Bose–Bose mixture on the diamond lattice at filling 1/2 + 1/4

Each site of the infinite diamond lattice holds any number of bosons a and b, with n = n_a + n_b. A site has 4 neighbours.
H = −Σ_⟨ij⟩ K_ij + Σ u_i, with K_ij = a_i†a_j + b_i†b_j + h.c. and u = 20n_a(n_a − 1) + 20n_b(n_b − 1) + 20n_a n_b.
Bound e, the lowest energy per site at mean density ⟨n_a⟩ = 1/2 and ⟨n_b⟩ = 1/4.

Bounds and percentage ranges are rounded outwards (lower ends down, upper ends up). Gaps and other percentages come from the printed numbers.

Anderson's bound writes H as a sum of overlapping cluster Hamiltonians h, each at least its lowest level. A chemical potential handles the density: replacing u by v = u − 1.2n shifts e by −0.9. Each h conserves N = Σ n, so small N can be diagonalized (levels at or near the minimum are rounded down, to certified floors). For the tail of large N, h is bounded by a sum of one-site floors, since ±K_ij ≤ n_i + n_j, and minimizing over the composition gives u ≥ 15n² − 20n. Of the coefficients of n_a and n_b, the lower is used for n.
A bond has h = −K₁₂ + ¼(v₁ + v₂). On |a, b⟩, |ab, 0⟩ (symmetrized) it is [−0.6, −2; −2, 4.4]. For N = 0…2 the lowest levels, with their (N_a, N_b), are 0, −1.3 (1, 0), −1.3016 (1, 1). For whole n the floor is 3.75n² − 6.3n ≥ 5n − 7.6 on each end, so h ≥ 5N − 15.2, which is at least −0.2 from N = 3 on. So e ≥ 0.9 + 2 × (−1.3016) ≥ −1.704.

For the star of bonds around a site, let h be 0.52u − 0.94n_a − 0.8n_b at the centre, plus the mean of 0.48u − 0.47n_a − 0.39n_b − 2K over its 4 neighbours. For N = 0…8 the lowest levels, with their (N_a, N_b), are 0, −1.61 (1, 0), −2.086 (1, 1), −2.3262 (2, 1), −2.3262 (3, 1), −2 (3, 2), −0.045 (3, 3), 2.141 (4, 3), 4.485 (4, 4). For whole n the floor is 7.8n² − 13.34n ≥ 3n − 8.54 on the centre and 1.8n² − 3.0175n ≥ 3n − 4.835 on each of 4 tips, so h ≥ 3N − 27.88, which is at least −0.88 from N = 9 on. The stars add up to H with u replaced by u − 1.41n_a − 1.19n_b, so e ≥ 1.0025 − 2.3262 ≥ −1.324.

Trial states bound e from above. The best Gutzwiller product of one-site states that was found has probabilities P(0), P(1), … ≈ 0.261, 0.728, 0.011, <0.001, … with |⟨a⟩| = 0.45 and |⟨b⟩| = 0.33. From its unrounded amplitudes, on-site energy 0.2731 and hopping −1.2377 give e ≤ −0.964. Products of clusters of 2 sites, holding 1/4 of the bonds, give −0.994. Those of 4 sites, holding 3/8 of the bonds, give −1.009.

In the table, a cluster's bonds first have equal weights within a class, each with its share of its ends. Then each u, n_a, n_b and bond gets its own weight. The chemical potential is optimized for every entry. Sectors up to the listed N are certified one by one, on symmetric states, which hold the lowest level by Perron–Frobenius. Gaps from the reweighted bounds to −1.009 are relative to T = 1.29, the size of the hopping energy in the cluster product.
clusters | sites | N ≤ | states in the largest sector | e ≥ (equal) | e ≥ (reweighted) | gap | seconds
bonds | 2 | 18 | 50 | −1.702 | −1.702 | 54% | 0.9
pairs of adjacent bonds | 3 | 6 | 52 | −1.506 | −1.505 | 38% | 0.3
stars | 5 | 8 | 347 | −1.336 | −1.324 | 24% | 1
hexagons | 6 | 10 | 5392 | −1.331 | −1.331 | 25% | 3

Once averaged over the lattice's symmetries, a state has the same ⟨n⟩, ⟨u⟩ and ⟨K⟩ throughout each class, and reweighting exploits that. The optimum of the equally weighted stars has these uncertified averages:
part | averages | its best share of the class's u or K
α: 1 site of degree 4 | ⟨n⟩ = 0.70, ⟨u⟩ = 0.331 | 0.52
β: 4 sites of degree 1 | ⟨n⟩ = 0.80, ⟨u⟩ = 0.368 | 0.48
4 bonds α–β | ⟨K⟩ = 0.84 | 1.00
After reweighting, ⟨u⟩ = 0.355 to 0.356 on sites and ⟨K⟩ = 0.84 on bonds. Leaving the weights of n or of u unoptimized gives −1.335 or −1.325. With all weights free, also making equivalent sites agree on every P(n) up to n = 4 adds nothing visible. At the reweighted optimum (−1.324) the 5-site cluster has N = 3 and 4 with weights 0.25 and 0.75, and P(n) ≈ 0.265, 0.720, 0.015, <0.001, … on a site of degree 4, against 0.262, 0.727, 0.011, <0.001, … in the cluster product. Thus −1.324 ≤ e ≤ −1.009, and the Gutzwiller bound is too high by 3.4% to 28% of T.

With the hopping scaled by s, using reweighted stars:
s | e ≥ | Gutzwiller e ≤
1/4 | −0.258 | −0.198
1/2 | −0.568 | −0.421
3/4 | −0.925 | −0.674
5/4 | −1.763 | −1.295
3/2 | −2.239 | −1.669
2 | −3.284 | −2.540
As e is concave in s, the true hopping energy at s = 1 is at least (−3.284 + 1.009)/1 = −2.275 and at most (−1.009 + 0.258)/0.75 < −1.001.